XY triangular-lattice fragment of five spins with a staggered mode

With Pauli matrices X, Y, Z, and no cut-off on the quanta, whose energy is the unit,
H = h + a†a + gV(a + a†), g = 0.4,
h = 0.25(Z₁ + Z₂ + Z₃ + Z₄ + Z₅) − 0.5(X₁X₂ + Y₁Y₂ + X₂X₃ + Y₂Y₃ + X₃X₄ + Y₃Y₄ + X₃X₅ + Y₃Y₅ + X₄X₅ + Y₄Y₅),
V = X₁ − X₂ + X₃ − X₄ − X₅.
Enclose the lowest energy E.

Bounds are rounded outwards (lower ones down, upper ones up). Gaps come from the printed numbers.

h has the lowest level −3.5242. With |A|² = A†A, dropping |a + gV|² leaves h − 0.16V² ≥ −4.076, where
V² = 5 − 2(X₁X₂ − X₁X₃ + X₁X₄ + X₁X₅ + X₂X₃ − X₂X₄ − X₂X₅ + X₃X₄ + X₃X₅ − X₄X₅).
The bound ignores the commutators
C = [h, V] = 0.5i(Y₁ − Y₂ + Y₃ − Y₄ − Y₅) − i(Y₁Z₂ − Z₁Y₂ − Y₂Z₃ + Z₂Y₃ + Y₃Z₄ − Z₃Y₄ + Y₃Z₅ − Z₃Y₅ + Y₄Z₅ + Z₄Y₅),
D = [V, C] = −Z₁ − Z₂ − Z₃ − Z₄ − Z₅ + 4(Y₁Y₂ + Z₁Z₂ + Y₂Y₃ + Z₂Z₃ + Y₃Y₄ + Z₃Z₄ + Y₃Y₅ + Z₃Z₅ + Y₄Y₅ − Z₄Z₅),
C†C = 11.25 − Z₁ − 2Z₂ − 3Z₃ − 2(X₁X₂ − Z₁Z₃ + X₂X₃ − Z₂Z₄ − Z₂Z₅ + X₃X₄ + Z₃Z₄ + X₃X₅ + Z₃Z₅ − X₄X₅ − Z₄Z₅) − 0.5(Y₁Y₂ + Y₁Y₄ + Y₁Y₅ + Y₂Y₃) + 2.5(Y₁Y₃ + Y₂Y₄ + Y₂Y₅ + Y₄Y₅) + 1.5(Y₃Y₄ + Y₃Y₅) + Y₁Y₂Z₃ + Z₁Y₂Y₃ + Y₁Z₂Y₄ − Z₁Y₂Y₄ + Y₁Z₂Y₅ − Z₁Y₂Y₅ − Y₁Y₃Z₄ + Y₁Z₃Y₄ − Y₁Y₃Z₅ + Y₁Z₃Y₅ − Y₁Y₄Z₅ − Y₁Z₄Y₅ + Y₂Y₃Z₄ + Z₂Y₃Y₄ + Y₂Y₃Z₅ + Z₂Y₃Y₅ + Y₂Y₄Z₅ + Y₂Z₄Y₅ − 2(Y₁Z₂Y₃ + Y₂Z₃Y₄ + Y₂Z₃Y₅ + Z₃Y₄Y₅) + 2(Y₁Z₂Y₃Z₄ − Y₁Z₂Z₃Y₄ − Z₁Y₂Y₃Z₄ + Z₁Y₂Z₃Y₄ + Y₁Z₂Y₃Z₅ − Y₁Z₂Z₃Y₅ − Z₁Y₂Y₃Z₅ + Z₁Y₂Z₃Y₅ + Y₁Z₂Y₄Z₅ + Y₁Z₂Z₄Y₅ − Z₁Y₂Y₄Z₅ − Z₁Y₂Z₄Y₅ − Y₂Z₃Y₄Z₅ − Y₂Z₃Z₄Y₅ + Z₂Y₃Y₄Z₅ + Z₂Y₃Z₄Y₅).

Eigenstates have ⟨[H, Va]⟩ = ⟨(C − V)a − gV²⟩ = 0. Adding cg times this and its adjoint turns the square into |a + g(1 − c)V − gcC|², and leaves h − g²[(1 + c²)V² − c(1 − c)D + c²C†C]. Its lowest level, a lower bound on E for any c, is at least −3.903 at c = 0.1, −3.865 at 0.15, −3.858 at 0.2, −3.887 at 0.25 and −3.967 at 0.3 (near the best of eleven values tried, 10 ms in all). For c = 0.2 the operator is
h − 0.1664V² + 0.0256D − 0.0064C†C.

The adiabatic bound works with the coordinate q = (a + a†)/2 instead. The zero-point energy of an oscillator of frequency κ gives a†a ≥ (1 − κ²)q² − (1 − κ)/2, and what is left can be minimized at each q. The lowest level of h + 0.8qV is concave in q, so it lies above its chords, and its slope is at most 4 in size. At q = 0, ±0.4, …, ±2.4 it is at least −3.525, −3.679, −4.2, −5.033, −5.947, −7.017, −8.458. With κ = 0.2 the worst piece is −2.534 − 2.0825q + 0.96q² − 0.4, at q ≈ 1.085, so E ≥ −4.064. A finer and wider grid gives −4.054 at κ = 0.2, and a coherent state at q = 1.1 gives E ≤ −3.603.

Ritz gives −3.657 with 1 quantum, −3.702 with 2, −3.7431 with 4 and −3.750539 with 8. From below, E ≥ x if every 32×32 pivot Fₙ = h + n − x − (n + 1)g²VFₙ₊₁⁻¹V is positive, where a completed square shows Fₙ ≥ n/2 for large n. With that and Ritz at 26 quanta, E is in [−3.7505622, −3.7505621] (70 ms). Relative to the shift from h's level (≈ 0.226) the gaps are 144% (square), 48% (commutator) and 134% (adiabatic).

uncertified means | h | V² | D | C†C
lowest level at c = 0 | −3.16 | 5.70 | 15.11 | 14.94
at c = 0.2 | −3.19 | 5.21 | 11.52 | 15.21
Ritz state, with ⟨a†a⟩ ≈ 0.48 | −3.08 | 5.00 | 9.24 | 15.57

As g varies, with the lower bounds on the left:
g | square | commutator (c) | adiabatic (κ) | E | coherent state
0.1 | −3.547 | −3.538 (0.2) | −3.545 (0.96) | [−3.533, −3.532] | −3.524
0.2 | −3.620 | −3.580 (0.2) | −3.600 (0.85) | [−3.559, −3.558] | −3.524
0.3 | −3.768 | −3.663 (0.2) | −3.725 (0.6) | [−3.611, −3.610] | −3.524
0.4 | −4.076 | −3.858 (0.2) | −4.054 (0.2) | [−3.751, −3.750] | −3.603
0.6 | −7.786 | −7.713 (0.05) | −8.154 (0.05) | [−7.663, −7.662] | −7.654
0.8 | −14.633 | −14.604 (0.03) | −15.081 (0) | [−14.583, −14.582] | −14.580